Proving Temple's hypothesis for ¹Ag, ³B₂u and ¹B₂u in Li₂⁴⁺ beside two charges −1 (60° rhombus, R = 0.8 bohr)

Two electrons move in the continuum around fixed point charges: X(1), Li(1), X(2) and Li(2) go round a rhombus of side R, whose angle at X(1) is 60°, where R = 0.8. In atomic units Ĥ = h₁ + h₂ + 1/r₁₂, with h = −∇²/2 + 1/r_X(1) − 3/r_Li(1) + 1/r_X(2) − 3/r_Li(2). Energies omit the Coulomb energy among the centres, −4·3/0.8 + 9/0.8 + 1/1.386 ≈ −3.028. The point group is D2h, with X(1) at (0.69, 0, 0), Li(1) at (0, 0.40, 0), X(2) at (−0.69, 0, 0) and Li(2) at (0, −0.40, 0). In each of the sectors ¹Ag (totally symmetric), ³B₂u (transforming like y) and ¹B₂u, the levels are E₀ ≤ E₁ ≤ …, with each multiplet counted once. How much repulsion must a bound on E₁ keep for Temple's inequality to bound E₀?

Bounds are rounded outwards (lower ones and ρ down, upper ones up). Gaps and widths come from the printed numbers, and the gaps are rounded up.

For a normalized ψ of K symmetrized correlated Gaussians, λ = ⟨Ĥ⟩ is an upper bound and r = (Ĥ − λ)ψ is the residual. If λ < ρ ≤ E₁, then (Ĥ − E₀)(Ĥ − ρ) ≥ 0, which gives Temple's E₀ ≥ λ − ‖r‖²/(ρ − λ). Even with half its kinetic energy, h is certified to stay above −11.5. So with T the electrons' kinetic energy and any s > 0, Ĥ + c ≥ (T + s)/2 for c = 23 + s/2. Dividing the product by Ĥ + c discounts the residual's short wavelengths, and gives the weighted bound E₀ ≥ λ − μ(ρ + c)/(ρ − λ) for a certified μ ≥ 2⟨r|(T + s)⁻¹|r⟩. Both norms are rounded up far enough to cover the rounding of λ.

The states of h below −0.43 are counted by the eigenvalues above 1 of its Birman–Schwinger kernel. Expanding that in 2024 Sturmians, with a bound on the rest, shows that eigenvalue number 31 is at most 0.973, so there are only 30: 8×ag + 5×b₂u + 5×b₁u + 5×b₃u + 2×b₃g + 2×b₁g + 2×b₂g + au. Gaussian orbitals |i⟩ approximate those, and b₂u + b₁u + b₃g + 2×ag + b₃u + b₁g more, marked °, allow for correlation. Bounds on their residuals prove h ≥ Σ eᵢ|i⟩⟨i| − 0.43(1 − P), where P projects on all 37. These are the main ones used below, with their radius about the centre of |charge|, their mean inverse distance from each kind of centre (which shows where they sit) and their e:

orbital | √⟨r²⟩ | ⟨1/r_X(1)⟩ | ⟨1/r_Li(1)⟩ | e
1ag | 0.594 | 1.28 | 2.29 | −6.530
1b₂u | 0.806 | 1.08 | 2.07 | −3.994
2ag | 1.91 | 0.62 | 0.72 | −1.711
2b₂u | 2.5 | 0.49 | 0.60 | −1.228
3ag | 2.5 | 0.49 | 0.52 | −0.979
5ag | 3.9 | 0.34 | 0.35 | −0.788
3b₂u | 4.9 | 0.27 | 0.31 | −0.624
8ag | 6.9 | 0.20 | 0.21 | −0.456
6b₂u° | 1.7 | 0.95 | 2.31 | 0.158
9ag° | 2.1 | 0.93 | 1.45 | 0.287
10ag° | 1.6 | 1.06 | 2.32 | 0.588

Without repulsion a configuration has its bare energy, the sum of its e. A state with an electron outside P is only known to lie above −6.530 − 0.43 = −6.960, a ceiling on every bound from these orbitals. Bazley's projection restores part of the repulsion: by Cauchy–Schwarz, 1/r₁₂ is at least the operator that is (Q r₁₂ Q)⁻¹ on a set Q of configurations and 0 elsewhere, so that replacement lowers every level. A bound is set either by an eigenvalue of the matrix inside Q or by something left outside. Q starts from the lowest two configurations. Each later step adds the lowest one outside if that holds the bound down, and otherwise the one that gains most at that step. The first few give a certificate: with their bare energies D on a diagonal and a rounded matrix M ≥ Q r₁₂ Q, completing squares in D + M⁻¹ − x leaves as many negative ones as there are eigenvalues below x. That is done with the exact M⁻¹ and shown rounded, without terms under 0.0005, and rounding M and x can leave it a little below the table's row for the same configurations. The conclusions use each table's last row, and not these short certificates. Each table also shows how far below λ the two bounds on E₀ fall with that ρ, rounded up.

¹Ag has 10·11/2 (ag⊗ag) + 6·7/2 (b₂u⊗b₂u) + 6·7/2 (b₁u⊗b₁u) + 6·7/2 (b₃u⊗b₃u) + 3·4/2 (b₃g⊗b₃g) + 3·4/2 (b₁g⊗b₁g) + 2·3/2 (b₂g⊗b₂g) + 1·2/2 (au⊗au) = 134 configurations. With K = 256 (110 s), λ = −11.4258131, ‖r‖² = 0.397, s = 5, c = 25.5 and μ = 3.84×10⁻⁶.

added to Q | its bare energy | ρ set by | ρ | ρ − λ | Temple gap | weighted gap
nothing |  | 1ag 2ag | −8.241 | 3.1848131 | 0.125 | 0.0000209
(1ag)² | −6.530 − 6.530 = −13.060 | 1ag 2ag | −8.241 | 3.1848131 | 0.125 | 0.0000209
1ag 2ag | −6.530 − 1.711 = −8.241 | (1b₂u)² | −7.988 | 3.4378131 | 0.116 | 0.0000196
(1b₂u)² | −3.994 − 3.994 = −7.988 | Q's matrix | −7.684 | 3.7418131 | 0.107 | 0.0000183
1ag 9ag° | −6.530 + 0.287 = −6.243 | Q's matrix | −7.672 | 3.7538131 | 0.106 | 0.0000183
1ag 5ag | −6.530 − 0.788 = −7.318 | Q's matrix | −7.658 | 3.7678131 | 0.106 | 0.0000182
1ag 8ag | −6.530 − 0.456 = −6.986 | Q's matrix | −7.651 | 3.7748131 | 0.106 | 0.0000182
all 134 |  | Q's matrix | −7.613 | 3.8128131 | 0.105 | 0.0000181

Dropping the repulsion already gives ρ > λ. For the first three, with x = −7.685:

rows of M | rows of M⁻¹, to four decimals | diagonal of D + M⁻¹ − x
0.762  −0.177  −0.197 | 1.4079  0.1207  0.2612 | −3.9671
−0.177  1.850  0.099 | 0.1207  0.5537  −0.0305 | −0.0023
−0.197  0.099  1.016 | 0.2612  −0.0305  1.0379 | 0.7349

The quadratic form is about −3.967(v₁ − 0.030v₂ − 0.066v₃)² + 0.752(v₃ − 0.030v₂)² + 0.0007v₂². Outside Q nothing is below 1ag 3ag at −7.509, so E₁ ≥ −7.685, against the table's −7.684.

³B₂u has 10·6 (ag⊗b₂u) + 6·3 (b₁u⊗b₃g) + 6·3 (b₃u⊗b₁g) + 2·1 (b₂g⊗au) = 98 configurations. With K = 256 (110 s), λ = −9.5011999, ‖r‖² = 0.396, s = 5, c = 25.5 and μ = 4.88×10⁻⁶.

added to Q | its bare energy | ρ set by | ρ | ρ − λ | Temple gap | weighted gap
nothing |  | 1ag 2b₂u | −7.758 | 1.7431999 | 0.228 | 0.0000497
1ag 1b₂u | −6.530 − 3.994 = −10.524 | 1ag 2b₂u | −7.758 | 1.7431999 | 0.228 | 0.0000497
1ag 2b₂u | −6.530 − 1.228 = −7.758 | Q's matrix | −7.331 | 2.1701999 | 0.183 | 0.0000409
1ag 6b₂u° | −6.530 + 0.158 = −6.372 | Q's matrix | −7.320 | 2.1811999 | 0.182 | 0.0000407
1ag 3b₂u | −6.530 − 0.624 = −7.154 | Q's matrix | −7.309 | 2.1921999 | 0.181 | 0.0000405
1b₂u 2ag | −3.994 − 1.711 = −5.705 | Q's matrix | −7.307 | 2.1941999 | 0.181 | 0.0000405
1b₂u 3ag | −3.994 − 0.979 = −4.973 | Q's matrix | −7.305 | 2.1961999 | 0.181 | 0.0000405
all 98 |  | Q's matrix | −7.300 | 2.2011999 | 0.180 | 0.0000404

Dropping the repulsion already gives ρ > λ. For the first three, with x = −7.321:

rows of M | rows of M⁻¹, to four decimals | diagonal of D + M⁻¹ − x
1.102  −0.166  −0.144 | 0.9359  0.0827  0.1224 | −2.2671
−0.166  2.372  −0.334 | 0.0827  0.4444  0.1208 | 0.0074
−0.144  −0.334  1.327 | 0.1224  0.1208  0.7973 | 1.7463

The quadratic form is about −2.267(v₁ − 0.036v₂ − 0.054v₃)² + 1.753(v₃ + 0.071v₂)² + 0.0015v₂². Outside Q nothing is below 1ag 3b₂u at −7.154, so E₁ ≥ −7.321, against the table's −7.320.

¹B₂u has 10·6 (ag⊗b₂u) + 6·3 (b₁u⊗b₃g) + 6·3 (b₃u⊗b₁g) + 2·1 (b₂g⊗au) = 98 configurations. With K = 256 (110 s), λ = −8.740123, ‖r‖² = 0.412, s = 5, c = 25.5 and μ = 1.01×10⁻⁵.

added to Q | its bare energy | ρ set by | ρ | ρ − λ | Temple gap | weighted gap
nothing |  | 1ag 2b₂u | −7.758 | 0.982123 | 0.420 | 0.000183
1ag 1b₂u | −6.530 − 3.994 = −10.524 | 1ag 2b₂u | −7.758 | 0.982123 | 0.420 | 0.000183
1ag 2b₂u | −6.530 − 1.228 = −7.758 | Q's matrix | −7.315 | 1.425123 | 0.290 | 0.000129
1ag 6b₂u° | −6.530 + 0.158 = −6.372 | Q's matrix | −7.297 | 1.443123 | 0.286 | 0.000128
1ag 3b₂u | −6.530 − 0.624 = −7.154 | Q's matrix | −7.285 | 1.455123 | 0.284 | 0.000127
1b₂u 2ag | −3.994 − 1.711 = −5.705 | Q's matrix | −7.278 | 1.462123 | 0.282 | 0.000126
1b₂u 10ag° | −3.994 + 0.588 = −3.406 | Q's matrix | −7.275 | 1.465123 | 0.282 | 0.000126
all 98 |  | Q's matrix | −7.267 | 1.473123 | 0.280 | 0.000126

Dropping the repulsion already gives ρ > λ. For the first three, with x = −7.298:

rows of M | rows of M⁻¹, to four decimals | diagonal of D + M⁻¹ − x
0.708  −0.208  −0.179 | 1.5279  0.1721  0.2567 | −1.6981
−0.208  2.364  −0.347 | 0.1721  0.4597  0.1466 | −0.0003
−0.179  −0.347  1.298 | 0.2567  0.1466  0.8450 | 1.7710

The quadratic form is about 1.771(v₃ + 0.145v₁ + 0.083v₂)² − 1.735(v₁ − 0.087v₂)² + 0.0007v₂². Outside Q nothing is below 1ag 3b₂u at −7.154, so E₁ ≥ −7.298, against the table's −7.297.

Below, E₀ is enclosed by λ and the smallest gap. Separate Ritz calculations bound E₁ from above. The width of E₀'s enclosure is given relative to the ionization energy (the ion's ground energy, from a separate trial function, less this level's upper bound: −6.528 + 11.425 = 4.897 for ¹Ag, −6.528 + 9.501 = 2.973 for ³B₂u, −6.528 + 8.740 = 2.212 for ¹B₂u).

sector | leading configurations of E₀ → E₁ (uncertified) | E₀ | width | E₁ | E₁ − E₀
¹Ag | (1ag)² (98%) → 1ag 2ag (91%) | [−11.4258312, −11.4258131] | 0.00037% | [−7.613, −7.579] | [3.812, 3.847]
³B₂u | 1ag 1b₂u (over 99%) → 1ag 2b₂u (92%) | [−9.5012403, −9.5011999] | 0.0014% | [−7.3, −7.281] | [2.201, 2.221]
¹B₂u | 1ag 1b₂u (95%) → 1ag 2b₂u (81%) | [−8.740249, −8.740123] | 0.0057% | [−7.267, −7.223] | [1.473, 1.518]

The second Ritz value of ψ's Gaussians, −7.515 in ¹Ag, −7.225 in ³B₂u and −7.209 in ¹B₂u, is above E₁ and would be a false ρ. The lowest triplet is ³B₂u, as the same methods give ³B₁u ≥ −7.750, ³Ag ≥ −7.663, ³B₃u ≥ −7.491 and at least −7.069 in every other sector.